A particle in a convex pentagon

The vertices are A(0, 0), B(5, 0), C(5, 3), D(1, 2) and E(0, 1). Bound the lowest eigenvalue λ of the continuum −∇² with hard walls.

Bounds are rounded outwards (lower ones down, upper ones up), and mean energies are rounded up. Gaps and errors come from the printed bounds.

Each side has a linear function d that vanishes on it, and a point's distance from it is d/|∇d|.

side | function | length | value at (7/2, 3/2) | length/distance
AB | d₁ = y | 5 | 3/2 | 10/3
BC | d₂ = 5 − x | 3 | 3/2 | 2
CD | d₃ = x + 7 − 4y | √17 | 9/2 | 34/9
DE | d₄ = x + 1 − y | √2 | 3 | 2/3
EA | d₅ = x | 1 | 7/2 | 2/7

The area is S = 11.5, the perimeter P = 14.5373, and the last column adds up to Q = 10.063. As 4d₁ + d₂ + d₃ = 12, the inradius is R ≤ 12/(4 + 1 + √17) ≤ 1.316. With j = 2.4048255… the first zero of J₀, the classical inequalities for convex regions give:

name | inequality | bound
Hersch | λ ≥ (π/2R)² | 1.424
Makai | λ ≥ (πP/4S)² | 0.9857
Faber–Krahn | λ ≥ πj²/S | 1.579
Pólya–Szegő | λ ≤ j²Q/2S | 2.531
Pólya | λ ≤ (πP/2S)² | 3.943

Next, |∇ψ|² = (1/18)(∂xψ − 3∂yψ)² + (8/9)(∂xψ)² + (1/18)(∂xψ + 3∂yψ)². The longest chords in these directions are (12/13)×(1, −3) (between B and (53/13, 36/13)), 5×(1, 0) (between E and (5, 1)) and 1×(1, 3) (between C and (4, 0)). On a chord t×v, the squared derivative along v costs at least π²/t², so λ ≥ π²(169/2592 + 8/225 + 1/18) ≥ 1.542.

Barta's bound is the infimum of −∇²φ/φ for a positive φ. With φ = d₁ d₂ d₃ d₅^0.9 that ratio is

0.09/d₅² + 8/(d₁d₃) + 2/(d₂d₃) + 1.8/(d₂d₅) − 1.8/(d₃d₅).

Exact Bernstein coefficients on 14 triangles show it to be at least 1.65. At (3.3, 1.2), where d = (1.2, 1.7, 5.5, 3.1, 3.3), it is 1.656. This bound is at least as good as Faber–Krahn's.

Crouzeix–Raviart elements prove λ₂ ≥ 3.57, so Temple's bound is mean − variance/(3.57 − mean). The trial states are d₁d₂d₃d₄d₅ times a polynomial. The mean energy and variance below belong to the polynomial that is best for Temple, and Rayleigh's upper bound has its own.

degree | terms | mean | variance | Temple | Rayleigh | gap/Rayleigh | time
0 | 1 | 2.4402 | 2.569 | 0.166 | 2.4402 | 93% | 8 ms
1 | 3 | 2.247 | 0.9355 | 1.539 | 2.236 | 31% | 10 ms
2 | 6 | 2.238 | 0.3544 | 1.971 | 2.173 | 9.3% | 10 ms
4 | 15 | 2.3544 | 0.283 | 2.121 | 2.157 | 1.7% | 20 ms
6 | 28 | 2.353 | 0.263 | 2.136 | 2.153 | 0.79% | 30 ms
8 | 45 | 2.349 | 0.253 | 2.141 | 2.15140 | 0.48% | 50 ms

Lehmann–Goerisch with 501 quintic finite-element functions gives 2.150528 ≤ λ ≤ 2.150530. Measured from the latter, Temple's error at degree 8 is about 11 times Rayleigh's. At D, with 149.0°, ψ grows as r^1.21, but these polynomials as r².